A parabolic quantum dot with Rashba coupling in a magnetic field

An electron in the continuum plane has H = ½π² + 18r² + 2(σ_xπ_y − σ_yπ_x) − 0.1σ_z, with π = p + 1.75(−y, x) for a field B = 3.5, Pauli matrices σ and ħ = m = e = 1. Enclose E, the lowest level with J = L_z + σ_z/2 = −5/2.

Bounds, including intermediate ones, are rounded outwards (lower ones down, upper ones up). Relative gaps and percentages come from the printed numbers.

The Fock–Darwin frequencies are Ω = √(36 + 3.0625) = 6.25 and Ω ± B/2 = 8 and 4.5. With n₊ and n₋ circular quanta, L_z = n₊ − n₋ and the energy is 6.25 + 8n₊ + 4.5n₋ − 0.1σ_z. The coupling raises n₊ while turning ↑ to ↓, with the squared element (2·8)²(n₊ + 1)/6.25 = 40.96(n₊ + 1), and raises n₋ while turning ↓ to ↑, with 12.96(n₋ + 1). The sector is a chain with energies aᵢ and bonds bᵢ from i to i + 1:
i | n₊, n₋, spin | aᵢ | bᵢ²
0 | 0, 2, ↓ | 15.35 | 38.88
1 | 0, 3, ↑ | 19.65 | 40.96
2 | 1, 3, ↓ | 27.85 | 51.84
3 | 1, 4, ↑ | 32.15 | 81.92
4 | 2, 4, ↓ | 40.35 | 64.8
5 | 2, 5, ↑ | 44.65 | 122.88
6 | 3, 5, ↓ | 52.85 | 77.76
7 | 3, 6, ↑ | 57.15 | 163.84
8 | 4, 6, ↓ | 65.35 | 90.72
9 | 4, 7, ↑ | 69.65 | 204.8

Read as a gauge field, the coupling costs 4, and the diamagnetic inequality gives H ≥ 6 − 4 − 0.1 = 1.9. Completing a square on each mode instead leaves 6.25 − 0.1 − 5.12 for ↑ and 6.25 + 0.1 − 2.88 for ↓, so H ≥ 1.03.

Cutting the chain gives upper bounds. For lower bounds, Cauchy–Schwarz trades each bond b of the tail for shifts −w and −b²/w of its two sites. If the tail then stays above ε, there are at most as many levels below ε as negative pivots dᵢ = aᵢ − ε − bᵢ²/dᵢ₊₁.

Keep 4 sites, with w alternating between 3.3 and 2.1 from b₃ on. Site 4 becomes 40.35 − 2.1 − 81.92/3.3 ≥ 13.425, and site 5 becomes 44.65 − 3.3 − 64.8/2.1 ≥ 10.492. Every two sites these rise by 0.088 and 6.3. At ε = 9.869:
  d₃ = 22.281 − 3.3 ≈ 18.981
  d₂ = 17.981 − 51.84/18.981 ≈ 15.24985
  d₁ = 9.781 − 40.96/15.24985 ≈ 7.09507
  d₀ = 5.481 − 38.88/7.09507 ≈ 0.0011
With no negative pivots, E ≥ 9.869. The plain cut at ε = 9.898 has
  d₃ = 22.252
  d₂ = 17.952 − 51.84/22.252 ≈ 15.62232
  d₁ = 9.752 − 40.96/15.62232 ≈ 7.13011
  d₀ = 5.452 − 38.88/7.13011 ≈ −0.00093
With one negative pivot, E ≤ 9.898.

Keep 8 sites, with w alternating between 3.3 and 1.7 from b₇ on. Site 8 becomes 65.35 − 1.7 − 163.84/3.3 ≥ 14.00151515, and site 9 becomes 69.65 − 3.3 − 90.72/1.7 ≥ 12.98529411. Every two sites these rise by 0.088 and 4.9. At ε = 9.87374430:
  d₇ = 47.2762557 − 3.3 ≈ 43.976256
  d₆ = 42.9762557 − 77.76/43.976256 ≈ 41.2080288
  d₅ = 34.7762557 − 122.88/41.2080288 ≈ 31.79431253
  d₄ = 30.4762557 − 64.8/31.79431253 ≈ 28.438155334
  d₃ = 22.2762557 − 81.92/28.438155334 ≈ 19.395618787
  d₂ = 17.9762557 − 51.84/19.395618787 ≈ 15.303487145
  d₁ = 9.7762557 − 40.96/15.303487145 ≈ 7.099741543
  d₀ = 5.4762557 − 38.88/7.099741543 ≈ 0.000000013
With no negative pivots, E ≥ 9.87374430. The plain cut at ε = 9.87374487 has
  d₇ = 47.27625513
  d₆ = 42.97625513 − 77.76/47.27626 ≈ 41.331455
  d₅ = 34.77625513 − 122.88/41.331455 ≈ 31.8032168
  d₄ = 30.47625513 − 64.8/31.8032168 ≈ 28.43872539
  d₃ = 22.27625513 − 81.92/28.43872539 ≈ 19.395675959
  d₂ = 17.97625513 − 51.84/19.395675959 ≈ 15.303494453
  d₁ = 9.77625513 − 40.96/15.303494453 ≈ 7.099742251
  d₀ = 5.47625513 − 38.88/7.099742251 ≈ −0.000000011
With one negative pivot, E ≤ 9.87374487.

In exact arithmetic, with gaps relative to the oscillator energy 6.25:
sites | first w | lower | upper | relative gap | seconds
1 | 5.8 | 9.5 | 15.4 | 0.94 | 0.03
2 | 3.3 | 9.5 | 11.0 | 0.24 | 0.03
3 | 2.8 | 9.86 | 10.04 | 0.029 | 0.04
4 | 3.3 | 9.869 | 9.898 | 0.0046 | 0.04
5 | 2.1 | 9.8736 | 9.8756 | 3.2e-4 | 0.04
6 | 3.3 | 9.87372 | 9.87392 | 3.2e-5 | 0.04
8 | 3.3 | 9.87374430 | 9.87374487 | 9.1e-8 | 0.04

The eigenstate's weights on sites 0 to 7 are about 0.5190, 0.4003, 0.0700, 0.0096, 9.8e-4, 6.3e-5, 4.5e-6 and 1.8e-7 (uncertified). They give ⟨σ_z⟩ ≈ −0.180. Second-order perturbation theory from site 0 gives 15.35 − 38.88/4.3 ≈ 6.308, which is below the best lower bound by 57% of 6.25.

The lowest level at six values of J:
J | without the coupling | lower | upper
3/2 | 14.15 | 8.02993 | 8.02994
1/2 | 6.15 | 2.40277 | 2.40278
−1/2 | 6.35 | 3.36637 | 3.36638
−3/2 | 10.85 | 6.46396 | 6.46397
−5/2 | 15.35 | 9.87374 | 9.87375
−7/2 | 19.85 | 13.44772 | 13.44773
Of these, J = 1/2 is the lowest. Any other J has n₊ ≥ 2 or n₋ ≥ 4, so its quanta carry at least 16. Completing squares with a share 0.55 of that energy absorbs the coupling, and leaves at least 6.25 + 0.45·16 + min(−0.1 − 5.12/0.55, 0.1 − 2.88/0.55) ≥ 4.040, so J = 1/2 is the ground state.